Confinement by zero-point motion across flat valleys

(a) A particle in four dimensions has H = −∇² + V with V = x²y²/2 + 18x²z² + 2x²u² + 18y²z² + 8z²u² (ħ²/2m = 1). E₀ is its lowest energy. V vanishes along every axis. Show that the spectrum is discrete all the same, and enclose E₀.
(b) As in (a), with V = 18x²y² + 18x²z² + 2x²u² + 18y²z² + 8z²u².

Bounds are rounded outwards (lower ones down, upper ones up), and the constant 1.018 is rounded down. Percentage gaps come from the rounded numbers as printed.

(a) Split each term 2kx²y² of V into equal halves. One borrows a share s of y's kinetic energy, with −s∂²/∂y² + kx²y² ≥ √(sk)|x|, and the other borrows likewise from x. What is left separates, and −μ∂²/∂x² + g|x| ≥ 1.018(μg²)^(1/3) by the first zero of Ai′. That operator has a discrete spectrum, so H has too.

Let x lend 4/25, y lend 1/4, z lend 4/25 and u lend 1/4 to each term that contains it. Then
  x: μ = 1 − 3(4/25) = 13/25, g = √((1/4)·(1/4)) + √((4/25)·9) + √((1/4)·1) = 1/4 + 6/5 + 1/2 = 39/20, μg² = 19773/10000
  y: μ = 1 − 2(1/4) = 1/2, g = √((4/25)·(1/4)) + √((4/25)·9) = 1/5 + 6/5 = 7/5, μg² = 49/50
  z: μ = 1 − 3(4/25) = 13/25, g = √((4/25)·9) + √((1/4)·9) + √((1/4)·4) = 6/5 + 3/2 + 1 = 37/10, μg² = 17797/2500
  u: μ = 1 − 2(1/4) = 1/2, g = √((4/25)·1) + √((4/25)·4) = 2/5 + 4/5 = 6/5, μg² = 18/25
so E₀ ≥ 1.018[(19773/10000)^(1/3) + (49/50)^(1/3) + (17797/2500)^(1/3) + (18/25)^(1/3)] > 5.15.

Upper bound. Let ψ² be Gaussian with variances (α, β, δ, ε) and mean 0, so that its kinetic energy is 1/(4α) + 1/(4β) + 1/(4δ) + 1/(4ε). Here ⟨V⟩ = αβ/2 + 18αδ + 2αε + 18βδ + 8δε. With α = 1/4, β = 1/3, δ = 1/8 and ε = 1/2, E₀ ≤ (1 + 3/4 + 2 + 1/2) + (1/24 + 9/16 + 1/4 + 3/4 + 1/2) = 305/48 < 6.36.

So 5.15 ≤ E₀ ≤ 6.36, a gap of 19% of the upper bound.

(b) Let x lend 9/64, y lend 1/4, z lend 9/64 and u lend 1/4 to each term that contains it. Then
  x: μ = 1 − 3(9/64) = 37/64, g = √((1/4)·9) + √((9/64)·9) + √((1/4)·1) = 3/2 + 9/8 + 1/2 = 25/8, μg² = 23125/4096
  y: μ = 1 − 2(1/4) = 1/2, g = √((9/64)·9) + √((9/64)·9) = 9/8 + 9/8 = 9/4, μg² = 81/32
  z: μ = 1 − 3(9/64) = 37/64, g = √((9/64)·9) + √((1/4)·9) + √((1/4)·4) = 9/8 + 3/2 + 1 = 29/8, μg² = 31117/4096
  u: μ = 1 − 2(1/4) = 1/2, g = √((9/64)·1) + √((9/64)·4) = 3/8 + 3/4 = 9/8, μg² = 81/128
so E₀ ≥ 1.018[(23125/4096)^(1/3) + (81/32)^(1/3) + (31117/4096)^(1/3) + (81/128)^(1/3)] > 6.07.

Upper bound. Here ⟨V⟩ = 18αβ + 18αδ + 2αε + 18βδ + 8δε. With α = 1/6, β = 1/6, δ = 1/6 and ε = 1/3, E₀ ≤ (3/2 + 3/2 + 3/2 + 3/4) + (1/2 + 1/2 + 1/9 + 1/2 + 4/9) = 263/36 < 7.31.

So 6.07 ≤ E₀ ≤ 7.31, a gap of 17% of the upper bound.